Intermediate Hamiltonians for a Green–Sellin–Zachor potential

In the continuum in three dimensions, H = −½∇² + V(r) in atomic units, with V(r) = −(1 + 30/(1 + 0.5(e^(2r) − 1)))/r. Bound the lowest level E with ℓ = 1, by splitting off a solvable Coulomb Hamiltonian H₀ and projecting the rest on N functions. Errors, in brackets, are relative to the binding energy.

Bounds are rounded outwards (lower ones down, upper ones up), and the Sturmians' κ and Z in the safe direction. Errors come from the printed numbers.

Write H = H₀ + W with W > 0. By Cauchy–Schwarz, W ≥ Σ|i⟩(B⁻¹)ᵢⱼ⟨j| for any N functions, where Bᵢⱼ = ⟨i|1/W|j⟩. Bazley takes H₀'s lowest eigenstates, so the levels are bounded below by those of an N×N matrix, but capped at the first level of H₀ that is left out. Ritz's upper bound uses ⟨i|W|j⟩ in place of B⁻¹. Integrals and eigenvalues are enclosed in interval arithmetic, and errors are measured from the middle of a validated node count's interval. The tables give that matrix's lowest eigenvalue, the cap, and the resulting bounds.

For ℓ = 1, −90.4312372 < E < −90.4312371, and the next level is between −25.12550 and −25.12548. The base potential −31/r leaves W = 30(1 − 2/(1 + e^(2r)))/r. H₀'s levels begin −961/8, −961/18 and −961/32, and its first two reduced radial functions are r²e^(−31r/2) and (1 − 31r/6)r²e^(−31r/3). In the first, ⟨1/W⟩ ≈ 0.03367886, whose inverse 29.69222 replaces ⟨W⟩ ≈ 29.69484. For N = 2, with normalized functions, B ≈ [[0.0336788586, −0.000291370859], [−0.000291370859, 0.0353771489]] and B⁻¹ ≈ [[29.694334, 0.24456644], [0.24456644, 28.268848]].
N | matrix's lowest | cap | lower | Ritz | lower, next level
1 | −90.43278 | −961/18 | −90.4328 (0.0017%) | −90.4301 (0.0013%) | −53.4 (113%)
2 | −90.431582 | −961/32 | −90.43159 (0.00039%) | −90.43110 (0.00015%) | −30.1 (20%)
3 | −90.431435 | −19.22 | −90.43144 (0.00022%) | −90.431177 (0.000067%) | −25.1271 (0.0064%)
4 | −90.431389 | −961/72 | −90.43139 (0.00017%) | −90.431195 (0.000047%) | −25.1266 (0.0044%)
6 | −90.431357 | −961/128 | −90.43136 (0.00014%) | −90.431207 (0.000033%) | −25.12621 (0.0029%)

Bound Coulomb states are not complete, but the Sturmians Sₙ, which are r² e^(−κr) times Laguerre polynomials orthonormal in the weight 1/r, are. With a base −Z/r, they make H₀ + ½κ² diagonal, with entries κ(n + 2) − Z for n = 0, 1, …. Projecting W on Sₙ/r then proves E ≥ −½κ² if that diagonal plus B⁻¹ is positive, and no omitted entry is negative. Any Z ≥ 31 keeps W positive, and Z is taken about as large as the omitted entries allow. The Ritz column uses its own κ, at which −½κ² is its result. For N = 1, κ = 13.4533 and Z = 40.3 give the entries −13.3934 and 0.0599, and B⁻¹ ≈ 13.393425 lifts the first to 0.000025. For N = 2, κ = 13.44868 and Z = 53 give the entries −26.10264, −12.65396 and 0.79472. Then B ≈ [[0.0381137987, 0.00291397034], [0.00291397034, 0.0358110899]], and the sum [[0.2988242, −2.148303], [−2.148303, 15.44516]] has determinant 0.00018.
N | κ | Z | lower | Sturmian Ritz | time
1 | 13.4533 | 40.3 | −90.496 (0.072%) | −88.0 (2.7%) | 0.1 s
2 | 13.44868 | 53 | −90.4335 (0.0025%) | −90.367 (0.071%) | 0.3 s
3 | 13.44851257 | 67 | −90.4312452 (8.9×10⁻⁶%) | −90.4302 (0.0011%) | 0.5 s
From below, three Sturmians beat the best result with six bound states.